The kinetic energy of NH₂CHCHCHO from energy bounds alone

C₃H₅NO is the planar all-trans zigzag NH₂–CH–CH–CH–O, numbered 1 to 5 in that order. Its chain bonds lie in the yz plane at ±30° to +y, with the even atoms towards +z, and all its angles are 120°. It has N1–C2 = 1.36, C2–C3 = 1.37, C3–C4 = 1.45, C4–O5 = 1.22, N–H = 1.01 and C–H = 1.09 Å. Ĥ is the Coulomb Hamiltonian of 6 π electrons (32 more are frozen) in 5 orbitals: π₁² π₂² π₃² of Hartree–Fock (RHF) in cc-pVDZ, and the 2 virtual π combinations closest to the STO-3G space. Its rounded integrals define a finite-basis problem, not the continuum one. Energies are in mEh, with totals counted from E(RHF) = −245.817 Eh. The Fock levels are π₁ −536 (39% on N1), π₂ −493 (43% on O5), π₃ −317 (46% on C3), π₄ 206 (38% on C2) and π₅ 378. Percentages are uncertified weights of orbitals on atoms and, below, of vectors in excitations i → a of the RHF determinant (only the largest are listed).

ψ is the lowest of 50 ¹A′ states (in Cs), and A is the kinetic energy, ½Σp² over the 6 active electrons (in Eh). Operators are projected on these states. Enclose ⟨A⟩ in ψ from the concavity of the lowest energy of Ĥ + λA, using a sharp floor under the second level and these trial states, found anew at each λ in fixed orbitals: Ritz vectors in the Hartree–Fock determinant's Krylov spaces. Bounds are rounded outwards. Widths are taken from the printed bounds; other table entries, intermediate steps and diagnostics use unrounded values.

As exceptions, the worked example's bounds on ⟨A⟩, its δ, each λ* and ratios quoted in the text come from the printed numbers. The Ritz bound U is rounded up, and Temple's L down.

Shell by shell, RHF gives 2×1.284 (π₁) + 2×1.640 (π₂) + 2×1.427 (π₃) ≈ 8.70. A's spectrum lies between A₋ = 7.77 and A₊ = 13.78. With ψ as a trial state, the lowest ¹A′ level of Ĥ + λ(A − 8.7) obeys E₀(λ) ≤ E₀(0) + λ(⟨A⟩ − 8.7). So ⟨A⟩ is enclosed by a Ritz bound U ≥ E₀(0) and Temple's L = E − σ²/(β − E) ≤ E₀(±λ), where E and σ are a trial state's mean energy and spread. β is the second level (at λ = 0, 88% π₃ → π₄) rounded down, and is proved by an untimed Cholesky factorization after lifting the lowest state. λ is in mEh per Eh.

Krylov 4 (4 functions) has U = −45.58. At λ = 50, L = −47.377 − 19.484²/(317 + 47.377) ≈ −48.42, so ⟨A⟩ ≥ 8.7 + (−48.42 + 45.58)/50 ≈ 8.64. At λ = −20, L = −46.680 − 21.925²/(249 + 46.680) ≈ −48.31, so ⟨A⟩ ≤ 8.7 + (−45.58 + 48.31)/20 ≈ 8.84.
λ | E | σ | β | L | ⟨A⟩
−100 | −64.04 | 29.2 | 150 | −68.02 | ≤ 8.93
−50 | −50.56 | 23.4 | 214 | −52.64 | ≤ 8.85
−20 | −46.68 | 21.9 | 249 | −48.31 | ≤ 8.84
−10 | −45.99 | 21.5 | 259 | −47.52 | ≤ 8.90
−5 | −45.75 | 21.4 | 265 | −47.23 | ≤ 9.03
0 | −45.58 | 21.2 | 270 | −47.01 | –
10 | −45.44 | 20.8 | 280 | −46.78 | ≥ 8.58
20 | −45.56 | 20.5 | 290 | −46.82 | ≥ 8.63
50 | −47.38 | 19.5 | 317 | −48.42 | ≥ 8.64
100 | −54.76 | 18.2 | 358 | −55.57 | ≥ 8.60
200 | −83.02 | 18.8 | 424 | −83.72 | ≥ 8.50

Summed over excited states, the uncertified curvature −E₀″(0) is χ = 2×0.555²/470 (48% π₃ → π₅) + 2×0.362²/568 (48% π₂ → π₅) + 2×0.231²/803 (37% π₃² → π₄ π₅) + 2×0.445²/969 (21% π₂² → π₄ π₅) + … ≈ 0.00274. If the uncertainty δ = U − L(0) = 1.43 and χ stayed constant, ±λ would give a width of 2δ/λ + χλ, which is least, 0.18, at λ* = √(2.86/0.00274) ≈ 32. Of the actual 0.20, rounding aside, about 48% comes from curvature, 33% from the errors of L and the rest from the error of U. Upper bounds E cannot replace L: doing so at λ = ±2 would claim [8.7245, 8.7299], and miss the true 8.7319.

For each trial space, trying round λ in a range set by λ*, the excitation gap and A's spread, and with the width in units of 0.0291, the distance from RHF's 8.7028 to the uncertified true 8.7319:
trial | dimension | ms each | δ | λ* | best λ tried | lower | upper | width
RHF | 1 | <0.1 | 150 | 330 | 200, −100 | A₋ | 12.1 | 150
Krylov 2 | 2 | 0.2 | 13 | 97 | 100, −50 | 8.46 | 9.14 | 23
Krylov 4 | 4 | 0.3 | 1.4 | 32 | 50, −20 | 8.64 | 8.84 | 6.9
Krylov 6 | 6 | 0.4 | 0.076 | 7.4 | ±10 | 8.711 | 8.755 | 1.5
Krylov 8 | 8 | 0.5 | 0.0066 | 2.2 | ±2 | 8.725 | 8.738 | 0.45

From Krylov 4 to Krylov 8, δ shrinks 210-fold and the width 15-fold. The RHF value, 8.7028, is first excluded by Krylov 6, and Krylov 8 proves that correlation in this space raises ⟨A⟩ by 0.022 to 0.036 Eh. Of the uncertified shift, 0.029, changes of occupation (chiefly π₁ −0.022, π₂ −0.042, π₃ −0.051, π₄ +0.073 and π₅ +0.042) supply 0.105. The other −0.076 is off-diagonal, A_pq times the density matrix, with its largest terms from π₂–π₄ (2×0.553×(−0.0409) ≈ −0.045), π₂–π₅ (2×0.259×(−0.0224) ≈ −0.012) and π₃–π₄ (2×0.0835×(−0.0660) ≈ −0.011).

Varying N1–C2, with new orbitals, Krylov 8 gives:
N1–C2 | RHF value | β − U | δ | λ | lower | upper
1.20 Å | 8.774 | 310 | 0.0073 | ±2 | 8.775 | 8.789
1.36 Å | 8.703 | 316 | 0.0066 | ±2 | 8.725 | 8.738
1.50 Å | 8.679 | 326 | 0.0048 | ±2 | 8.716 | 8.728
1.60 Å | 8.676 | 333 | 0.0037 | ±2 | 8.7206 | 8.7298